Inner projections for two particles in a three-dimensional trap, with softened dipolar repulsion

Two particles in ℝ³ have H = ½(p₁² + p₂² + r₁² + r₂²) + V in oscillator units, with V = 80/(1 + r³) at distance r. E is the lowest level with relative angular momentum 3 (as for polarized fermions) and an unexcited centre of mass.

Bounds are rounded outwards (lower ones down, upper ones up). Gaps come from the printed numbers.

Write the state as f(r) times the free r³ exp(−r²/4). On f, H = 6 + K + V, and means ⟨…⟩ have the weight r⁸ exp(−r²/2). Here Krᵏ = k rᵏ − k(k + 7) rᵏ⁻², so Kr² = −18 + 2r² and Kr³ = −30r + 3r³. Its levels are 0, 2, 4, 6, … ⟨Krᵏ⟩ = 0 and ⟨r⟩ = μ = (128/35)√(2/π) ≈ 2.917978 give ⟨r²⟩ = 9, ⟨r³⟩ = 10μ, ⟨r⁴⟩ = 99, ⟨r⁵⟩ = 120μ, ⟨r⁶⟩ = 1287, ⟨r⁷⟩ = 1680μ, ⟨r⁸⟩ = 19305 and ⟨r⁹⟩ = 26880μ.

Schwarz's inequality gives V ≥ |g⟩⟨g|/⟨g²/V⟩ for any g. Choosing g = (K − ε)f makes this weaker repulsion solvable: it lifts as many of K's levels above ε as the quadratic form G = ⟨fg⟩ + ⟨g²/V⟩ has negative directions. Try f = 1, with Kf = 0 and 1/V = (1 + r³)/80:
⟨(1 + r³)f²⟩ = ⟨1 + r³⟩ = 1 + 10μ.
So G ≈ 0.37725ε² − ε, negative from 0 to 2.651. K's next level is 2, so this proves only E − 6 ≥ 2.

At ε = 2.436, two levels must be lifted:
f = 1 − 0.061r² − 0.0055r³
g = −1.338 + 0.165r + 0.026596r² − 0.003102r³
⟨fg⟩ ≈ −0.2655
⟨g²/V⟩ ≈ 0.1458;
f = 1 − 0.06r² − 0.28r³
g = −1.356 + 8.4r + 0.02616r² − 0.15792r³
⟨fg⟩ ≈ ⟨−1.356 + 8.4r + 0.10752r² − 0.28224r³ − 2.35357r⁴ + 0.0021504r⁵ + 0.0442176r⁶⟩ ≈ −159.455
⟨g²/V⟩ ≈ ⟨0.0229842 − 0.28476r + 0.881113r² + 0.0338313r³ − 0.317915r⁴ + 0.88101r⁵ + 0.0111588r⁶ − 0.0331546r⁷ − 0.00010328r⁸ + 0.000311734r⁹⟩ ≈ 159.416.
G ≈ [[−0.1197, −0.000179], [−0.000179, −0.039]] is negative definite, so E − 6 ≥ 2.436. Bazley's projection on 1, 2, 4, 8 and 16 of K's eigenfunctions gives 2.000, 2.409, 2.4366, 2.4376288 and 2.437633233.

Building f from the first n of 1, r², r³, …, with Rayleigh–Ritz in the same, encloses E − 6. Gaps are relative to V's shift of this level, about 2.44.
n | lower | upper | gap | time
2 | 2.409 | 2.487 | 3.2% | 9 ms
3 | 2.4364 | 2.4384 | 0.082% | 9 ms
4 | 2.437596 | 2.437643 | 0.0019% | 10 ms
6 | 2.4376285 | 2.4376360 | 0.00031% | 20 ms
8 | 2.43763303 | 2.43763335 | 1.3×10⁻⁵% | 30 ms
12 | 2.4376333010 | 2.4376333047 | 1.5×10⁻⁷% | 80 ms
So 8.4376333010 ≤ E ≤ 8.4376333047.